Choosing N-representability conditions beyond P, Q and G: 5 electrons in 7 orbitals of Sc(CO)₃

Sc(CO)₃, trigonal planar at the metal. It lies in the xz plane. Bond lengths in Å: Sc–C2, Sc–C4, Sc–C6 2.02; C2–O3, C6–O7 1.15. We keep 5 electrons in 7 localized ROHF/6-31G orbitals of the quartet, and freeze the other 58. Filled in the mean field: 1 = πy(C6–O7). Half filled: 2 = dxz(Sc) + px(C2) − px(O3), 3 = σ(C4–Sc–C6), 4 = dxy(Sc). Empty: 5 = p(C4) + p(C6), 6 = πy*(C6–O7), 7 = πx*(Sc–C2).

H = Σ h_pq E_pq + ½ Σ (pq|rs)(E_pq E_rs − δ_qr E_ps), where E_pq = a_p†a_q + b_p†b_q, and a and b annihilate up and down electrons. Our bounds are for this finite model, defined by these rounded integrals, with h_pq = h_qp, (pq|rs) = (qp|rs) = (rs|pq) and all others zero. Repulsion integrals under 4 were replaced by their mean field. All energies are in millihartree.
h11 = −1834, h22 = −995, h33 = −1181, h44 = −1192, h55 = −1053, h66 = −1338, h77 = −926, h14 = −15, h16 = 38, h23 = −91, h25 = −106, h27 = −143, h35 = −229, h37 = 35, h46 = 123, h57 = 51
(11|11) = 615, (11|22) = 154, (11|33) = 241, (11|44) = 216, (11|55) = 277, (11|66) = 484, (11|77) = 179, (22|22) = 319, (22|33) = 205, (22|44) = 248, (22|55) = 211, (22|66) = 190, (22|77) = 320, (33|33) = 283, (33|44) = 284, (33|55) = 265, (33|66) = 274, (33|77) = 279, (44|44) = 389, (44|55) = 241, (44|66) = 284, (44|77) = 381, (55|55) = 307, (55|66) = 296, (55|77) = 238, (66|66) = 506, (66|77) = 256, (77|77) = 478
(13|13) = 4, (14|14) = 20, (15|15) = 6, (16|16) = 131, (23|23) = 19, (24|24) = 5, (25|25) = 46, (27|27) = 71, (34|34) = 7, (35|35) = 86, (36|36) = 6, (37|37) = 6, (46|46) = 66, (47|47) = 11, (56|56) = 9, (57|57) = 26, (67|67) = 4
(11|14) = 51, (11|16) = −99, (11|23) = 46, (11|25) = 49, (11|27) = 14, (11|35) = 117, (11|37) = −17, (11|46) = −107, (11|57) = −33, (22|14) = −10, (22|16) = 15, (22|25) = −56, (22|27) = −18, (22|46) = 32, (22|57) = 36, (33|14) = −8, (33|16) = 17, (33|25) = 32, (33|27) = 44, (33|46) = 10, (33|57) = −25, (44|14) = −17, (44|16) = 25, (44|25) = 12, (44|27) = 77, (44|46) = 62, (44|57) = −16, (55|16) = 14, (55|25) = 31, (55|27) = 4, (55|46) = −19, (55|57) = −23, (66|16) = 26, (66|23) = 41, (66|25) = 44, (66|27) = 35, (66|35) = 106, (66|37) = −16, (66|46) = −78, (66|57) = −35, (77|14) = −19, (77|16) = 28, (77|25) = −30, (77|27) = 63, (77|46) = 76, (77|57) = 10
(13|15) = 5, (14|16) = −50, (14|27) = −5, (14|35) = 4, (14|46) = −9, (16|27) = 6, (16|46) = 5, (23|35) = 35, (23|46) = −17, (24|47) = 6, (25|27) = 31, (25|46) = −15, (25|57) = −32, (27|46) = 24, (27|57) = −27, (35|37) = −12, (35|46) = −41, (36|56) = 6, (37|46) = 5, (46|57) = 7, (47|67) = 5

How cheaply can we bound the energy E of the lowest quartet to within 0.4? The variational 2-RDM (two-electron reduced density matrix) lower bound, or bootstrap, is a semidefinite program. Its unknowns are the one- and two-body moments (expectation values), and it minimizes ⟨H⟩ under conditions that the true state meets. The moments that it finds, the minimizer, need not be those of any state. They can be taken real, and averaged over spin rotations and the changes of orbitals' signs that leave H unchanged. For an open shell, averaging over rotations makes the program smaller but the bound weaker. We start with the sum rules ⟨N⟩ = 5, ⟨E_pq N⟩ = 5⟨E_pq⟩ and ⟨S²⟩ = 15/4, and with ⟨O†O⟩ ≥ 0 for every O that removes two electrons (the P condition), adds two (Q) or moves one (G). At each step we try further conditions, going on to larger ones, up to a limit, if none gains much. We shortlist them by their results, and from that list keep the cheapest that meets the target, or else the cheapest that gains at least three quarters as much as the best.

For orbital 1, say, n1 = E11, m1 = 2 − n1, q1 = n1 − 1, S1 is its spin, and z1, s1 and d1 project on zero, single and double occupation. A configuration lists the number of electrons in each orbital. The upper bound comes from a trial state, here the lowest quartet eigenvector, at −4543.278. Its main configurations, with their weights rounded down, are 2111000 96.1%, 0111020 1.5%, 2100110 1.1%, 0112010 0.32%, 2010011 0.23%, 1111010 0.21%. Numbers are computed in floating point unless they are called proved. Proved bounds are rounded outwards. Unproved energies and gains can be off by 1 in their last digit, as we round them so that they add up. Working uses the printed numbers, an expectation value given without working uses the unrounded moments, and a 0 may be a small number rounded.

Step 1. P, Q and G give −4552.659, which leaves a gap of 9.381. We show a few of the moments, rounded, in units of 10⁻⁴. We mostly pick ones that differ a lot from the trial state's, or that a test below depends on.
moment | meaning | trial state | minimizer
n5 | electrons in orbital 5 | 127 | 354
z1 | πy(C6–O7) empty | 191 | 284
m1n5 | holes in πy(C6–O7) times electrons in orbital 5 | 4 | 419
S1·S2 | spin correlation of πy(C6–O7) and orbital 2 | 6 | 146
S1·S3 | spin correlation of πy(C6–O7) and σ(C4–Sc–C6) | 6 | 137
E61² | a pair from πy(C6–O7) to πy*(C6–O7) | −2460 | −2951
E53E64 | electrons from σ(C4–Sc–C6) to orbital 5 and from dxy(Sc) to πy*(C6–O7) | 1030 | 1828
Against the trial state, the minimizer changes the terms of H that move no electrons by +15.66. Among the others, it saves most on moving two electrons from σ(C4–Sc–C6) and dxy(Sc) to orbital 5 and πy*(C6–O7) (−6.55), then a pair from πy(C6–O7) to πy*(C6–O7) (−6.43), then an electron from σ(C4–Sc–C6) to orbital 5 (−2.30).

Erdahl's T1 condition is ⟨O†O + OO†⟩ ≥ 0 for any sum O of products of three annihilators. The three-body terms cancel. T2 is like T1, but for products of a creator followed by two annihilators. The negative eigenvalues of the whole T1 matrix, over spin orbitals, add up to −2017 in those units, with most weight on products of the orbitals 156 (24%), 126 (15%), 136 (14%) and 146 (12%). Those of T2 add up to −10470, led by 6†56 (5%), 6†46 (5%), 6†15 (4%) and 6†16 (4%).

To find the numbered tests, we scan thousands of simple inequalities at the minimizer, and pick a few that it breaks, favouring short ones with a large estimated gain.

(1) While πy(C6–O7) holds one electron, the other orbitals have spin 1 or 2, to make 3/2 in all. Then S1·S = ½(S² + S1² − (S − S1)²) is 5/4 or −¾. So S1·S ≤ (5/4) s1.
⟨S1·S⟩ = ⟨¾ s1 + S1·S2 + S1·S3 + S1·S4 + S1·S5 + S1·S6 + S1·S7⟩ = ¾(46) + 146 + 137 + 44 + 13 + (−11) + (−1) = 362.5
⟨(5/4) s1 − S1·S⟩ = (5/4)(46) − 362.5 = −305, which is impossible. The trial state gives 7.6.

(2) W = S1·S6 − 3 S1·S2 vanishes unless πy(C6–O7) has an unpaired electron. If only orbital 6 has one too, W ≥ −¾, and if only 2 has, W ≥ −¾. If both have, W is −½ in the quartet and ½ ± ½√13 in the doublets. So, rounding down, W ≥ −(11/8) s1.
⟨(11/8) s1 + S1·S6 − 3 S1·S2⟩ = (11/8)(46) + (−11) − 3(146) ≈ −386, which is impossible. The trial state gives 15.

T2′ extends T2 by letting each of its two squares add its own single annihilators, on any of the same orbitals, to O. Braces limit O to some orbitals. Three sets in braces give the orbitals for each of O's three factors. Doublet or quartet limits O to that spin. We can ask that a few orbitals have a positive reduced density matrix, with only the electron numbers and spins that the other orbitals can complete. Its higher moments are new unknowns, shared with any other condition on those orbitals.
A condition's cost is its number of Lagrange multipliers: one for an equation or inequality, and r(r + 1)/2 for each spin block with r rows, which makes 3724 for P, Q and G. Its least eigenvalue is that of its matrix at the current minimizer, in the moments' units, with a row for each distinct product of operators. Its gain is the rise in the bound when we add it and solve again. A density matrix has a row for each allowed state. Higher moments are chosen to make the least eigenvalue as large as possible, even where kept conditions share them.
To search for good orbitals for a type of condition, we estimate the gains of many choices, solve with up to three of the most promising, and list the best. Other candidates may just take the orbitals of a numbered test. In all we solve with 16 conditions, and list 9.
condition | cost | least eigenvalue | gain
(1) alone | 1 | – | 1.380
(2) alone | 1 | – | 0.513
(1) for every choice of orbitals | 7 | – | 1.615
T2′ on {1,2} | 81 | −177 | 0.515
(2) for every choice of orbitals | 210 | – | 1.321
T1 on {1}{1,4,6}{2,3,5,6} | 218 | −156 | 3.992
density matrices of {1,2,3}, {1,2,4} and {1,2,6} | 231 | −23 | 1.772
quartet T2 on {1,4,5,6} | 300 | −57 | 0.313
T2′ on {2,3,5}†{1}{1,4,6} | 399 | −174 | 2.856
We keep T1 on {1}{1,4,6}{2,3,5,6}, and the gap falls to 5.389.

Step 2.
moment | meaning | trial state | minimizer
n5 | electrons in orbital 5 | 127 | 280
m1q4 | holes in πy(C6–O7) times excess electrons in dxy(Sc) | 75 | −225
q3n5 | excess electrons in σ(C4–Sc–C6) times electrons in orbital 5 | −116 | −238
S5·S6 | spin correlation of orbital 5 and πy*(C6–O7) | 31 | 60
E53E64 | electrons from σ(C4–Sc–C6) to orbital 5 and from dxy(Sc) to πy*(C6–O7) | 1030 | 1464

The negative eigenvalues of T1 add up to −977, led by 136 (11%), 126 (9%), 156 (9%) and 246 (8%). Those of T2 add up to −6482, led by 4†16 (5%), 6†46 (4%), 6†16 (3%) and 6†56 (3%).

(3) X = q3 + n5, the electrons in σ(C4–Sc–C6) and orbital 5 less 1, takes integer values, so X² ≥ X.
⟨X⟩ = ⟨q3 + n5⟩ = −98 + 280 = 182
⟨X²⟩ = ⟨1 + n5 − s3 + 2 d5 + 2 q3n5⟩ = 10000 + 280 − 9782 + 2(22) + 2(−238) = 66
⟨½X(X − 1)⟩ = ½(66) − ½(182) = −58, which is impossible. The trial state gives 0.7.

(4) The spin of orbital 5 can couple to πy*(C6–O7) only while that holds one electron, and S5·S6 is −¾ in a singlet and ¼ in a triplet. So S5·S6 ≤ ¼ s6.
⟨¼ s6 − S5·S6⟩ = ¼(142) − 60 = −24.5, which is impossible. The trial state gives 21.9.

We solve with 15 conditions, and list 7.
condition | cost | least eigenvalue | gain
(3) for every choice of orbitals | 21 | – | 0.268
(4) for every choice of orbitals | 42 | – | 0.164
quartet T2 on {1,4,6} | 45 | −0.94 | 0.001
T2′ on {5,6} | 81 | −39 | 0.117
quartet T1 on {1,2,3,4,5,6} | 210 | −9.5 | 0.100
T2′ on {3,5}†{1,6}{1,4,6} | 372 | −101 | 1.239
T2′ on {2,3,5}†{1}{1,4,6} | 399 | −78 | 0.908
We keep T2′ on {3,5}†{1,6}{1,4,6}, and the gap falls to 4.150.

Step 3.
moment | meaning | trial state | minimizer
n5 | electrons in orbital 5 | 127 | 234
q2 | excess electrons in orbital 2 | −39 | −11
m1q4 | holes in πy(C6–O7) times excess electrons in dxy(Sc) | 75 | −158
q2n7 | excess electrons in orbital 2 times electrons in πx*(Sc–C2) | −28 | −43
E53E64 | electrons from σ(C4–Sc–C6) to orbital 5 and from dxy(Sc) to πy*(C6–O7) | 1030 | 1268

The negative eigenvalues of T1 add up to −585, led by 146 (15%), 156 (12%), 126 (10%) and 122 (8%). Those of T2 add up to −3960, led by 4†16 (6%), 6†46 (5%), 4†14 (3%) and 4†46 (3%).

(5) X = q2 + n7, the electrons in orbital 2 and πx*(Sc–C2) less 1, takes integer values, so X² ≥ X.
⟨X⟩ = ⟨q2 + n7⟩ = −11 + 74 = 63
⟨X²⟩ = ⟨1 + n7 − s2 + 2 d7 + 2 q2n7⟩ = 10000 + 74 − 9960 + 2(4) + 2(−43) = 36
⟨½X(X − 1)⟩ = ½(36) − ½(63) = −13.5, which is impossible. The trial state gives 10.6.

We solve with 14 conditions, and list 7.
condition | cost | least eigenvalue | gain
density matrix of {2,7} | 14 | −2.7 | 0.025
(5) for every choice of orbitals | 21 | – | 0.031
quartet T2 on {1,2,3} | 45 | 53 | 0.000
T2′ on {1,4}†{4}{1,6} | 115 | −26 | 0.080
quartet T1 on {1,2,3,4,5,6} | 210 | −7.3 | 0.101
density matrices of {1,2,3}, {1,4,6} and {2,3,5} | 231 | −15 | 1.634
T1 on {1}{1,4,6}{2,3,4,5,6,7} | 396 | −25 | 0.299
We keep the density matrices of {1,2,3}, {1,4,6} and {2,3,5}, and the gap falls to 2.516.

Step 4.
moment | meaning | trial state | minimizer
n5 | electrons in orbital 5 | 127 | 196
s3 | σ(C4–Sc–C6) singly occupied | 9883 | 9816
S1·S2 | spin correlation of πy(C6–O7) and orbital 2 | 6 | 23
S1·S7 | spin correlation of πy(C6–O7) and πx*(Sc–C2) | 0 | 13
E61² | a pair from πy(C6–O7) to πy*(C6–O7) | −2460 | −2561
Against the trial state, the minimizer changes the terms of H that move no electrons by +5.49. Among the others, it saves most on moving a pair from πy(C6–O7) to πy*(C6–O7) (−1.33), then two electrons from σ(C4–Sc–C6) and dxy(Sc) to orbital 5 and πy*(C6–O7) (−1.27), then an electron from πy(C6–O7) to πy*(C6–O7) (−1.15).

The negative eigenvalues of T1 add up to −379, led by 146 (14%), 126 (13%), 156 (12%) and 124 (9%). Those of T2 add up to −2841, led by 4†16 (4%), 6†46 (3%), 2†16 (3%) and 6†44 (3%).

(6) Let T = S2 + S7, the spin of orbital 2 and πx*(Sc–C2), and R = S − T. They must couple to spin 3/2, so T·S = ½(S² + T² − R²) is 0 if T² = 0, and otherwise has these ranges: T² = ¾, −¾ to 5/4; T² = 2, −3/2 to 5/2. So 1 + 2 T² − 2 T·S ≥ 0.
⟨T·R⟩ = ⟨S1·S2 + S2·S3 + S2·S4 + S2·S5 + S2·S6 + S1·S7 + S3·S7 + S4·S7 + S5·S7 + S6·S7⟩ = 23 + 2443 + 2448 + 32 + 44 + 13 + 10 + (−1) + 3 + 12 = 5027
With T·S = T² + T·R, ⟨1 + 2 T² − 2 T·S⟩ = ⟨1 − 2 T·R⟩ = 10000 − 2(5027) = −54, which is impossible. The trial state gives 10.6. Mixing in 54/64.6 ≈ 84% of the trial state would repair it, so alone it can close at most that much of the gap.

We solve with 34 conditions, and list 12. From a long list like this one we also drop some at random, but never the best of all.
condition | cost | least eigenvalue | gain
(6) alone | 1 | – | 0.088
(6) for every choice of orbitals | 21 | – | 0.088
T2′ on {1,2} | 81 | 8.7 | 0.000
quartet T2 on {1,2,3,4} | 300 | 41 | 0.000
T1 on {1}{1,4,6}{2,3,4,5,6,7} | 396 | −23 | 0.140
T2′ on {2,4,6} | 606 | −15 | 0.049
T2 on {2,3,5,7}†{1,4,6}{1,4,6} | 744 | −61 | 0.594
density matrices of {2,4,5,6} and {2,4,6,7} | 874 | −1.0 | 0.375
T1 on {1,2,4,6,7} | 875 | −37 | 0.125
T2′ on {2,3,5,7}†{1,4}{1,6} | 981 | −59 | 0.316
T1 on {1,2,3,4,5,6} | 2695 | −35 | 0.357
T2′ on {1,2,3,5,6,7}†{1,4,6}{1,4,5,6} | 6126 | −62 | 1.075
We keep T2′ on {1,2,3,5,6,7}†{1,4,6}{1,4,5,6}, and the gap falls to 1.441.

Step 5.
moment | meaning | trial state | minimizer
m1 | holes in πy(C6–O7) | 414 | 465
n7 | electrons in πx*(Sc–C2) | 28 | 67
q2q4 | excess electrons in orbital 2 times excess electrons in dxy(Sc) | 35 | 52
E42² | a pair from orbital 2 to dxy(Sc) | 0 | −21
E72E64 | electrons from orbital 2 to πx*(Sc–C2) and from dxy(Sc) to πy*(C6–O7) | −470 | −713

The negative eigenvalues of T1 add up to −167, led by 146 (20%), 122 (16%), 167 (14%) and 156 (9%). Those of T2 add up to −1141, led by 4†16 (6%), 6†46 (4%), 6†44 (3%) and 1†13 (3%).

(7) An orbital that is empty or doubly occupied acts as a spin ½ (Anderson's pseudospin), which adding a pair flips. W = ¼[(n2 − 1)(n4 − 1) − (E24² + E42²)] is a product of the pseudospins of orbital 2 and dxy(Sc). It is ¼ or −¾ if neither is singly occupied, and otherwise 0. So W ≤ ¼(1 − s2).
⟨¼(1 − s2) − W⟩ = ⟨¼ − ¼ s2 − ¼ q2q4 + ½ E42²⟩ = 2500 − ¼(9943) − ¼(52) + ½(−21) = −9.25, which is impossible. The trial state gives 0.8.

We solve with 16 conditions, and list 11.
condition | cost | least eigenvalue | gain
(7) alone | 1 | – | 0.006
density matrix of {2,4} | 14 | −6.2 | 0.008
T2 on {2,3,5,7}†{1,4,6}{1,4,6} | 744 | 0.01 | 0.000
density matrices of {2,3,5,7} and {2,4,6,7} | 874 | −1.2 | 0.240
T1 on {1,2,6}{1,4,6}{1,3,4,5,6,7} | 2023 | −14 | 0.227
T2′ on {2,3,5,7} | 2928 | −8.1 | 0.072
quartet T2 on {1,2,3,4,5,6} | 4095 | 11 | 0.000
all of T1 | 6958 | −27 | 0.261
T2′ on {1,2,4,6,7} | 10455 | −37 | 0.174
quartet T2 | 10878 | 8.0 | 0.000
T2 on {1,2,3,4,5,6,7}†{2,3,5,7}{1,2,3,4,6} | 39018 | −29 | 0.550
The last addition has cut the gain of T2 on {2,3,5,7}†{1,4,6}{1,4,6} from 0.594 to 0.000. We keep T2 on {1,2,3,4,5,6,7}†{2,3,5,7}{1,2,3,4,6}, and the gap falls to 0.891.

We stop here, as the conditions have grown too costly.

These five additions cost 45965, and fall short of the target. Leaving out each addition in turn would lose 0.153, 0.000, 0.331, 0.082 and 0.550. For comparison, P, Q and G would leave 4.396 with all of T1 at a cost of 6958, or 0.234 with all of T2′ at a cost of 74781.

For the member of the multiplet with Sz = S, which S₊ annihilates, instead of the average over rotations, P, Q and G alone would cost 10675 and leave an energy gap of 1.525.

For the conditions that we kept, the Lagrange multipliers write H as a constant plus terms with nonnegative expectation values (a sum-of-squares certificate, too long to print). Rounding them and the trial state, checking in exact arithmetic and rounding the result outwards proves −4544.169 ≤ E ≤ −4543.277.
Evaluating the certificate in the trial state shows where the remaining gap is, rounded so as to add up: 0.029 in P, 0.018 in Q, 0.151 in G, 0.110 in T1 on {1}{1,4,6}{2,3,5,6}, 0.043 in the density matrices of {1,2,3}, {1,4,6} and {2,3,5}, 0.143 in T2′ on {1,2,3,5,6,7}†{1,4,6}{1,4,5,6} and 0.397 in T2 on {1,2,3,4,5,6,7}†{2,3,5,7}{1,2,3,4,6}. The other condition has under 0.001.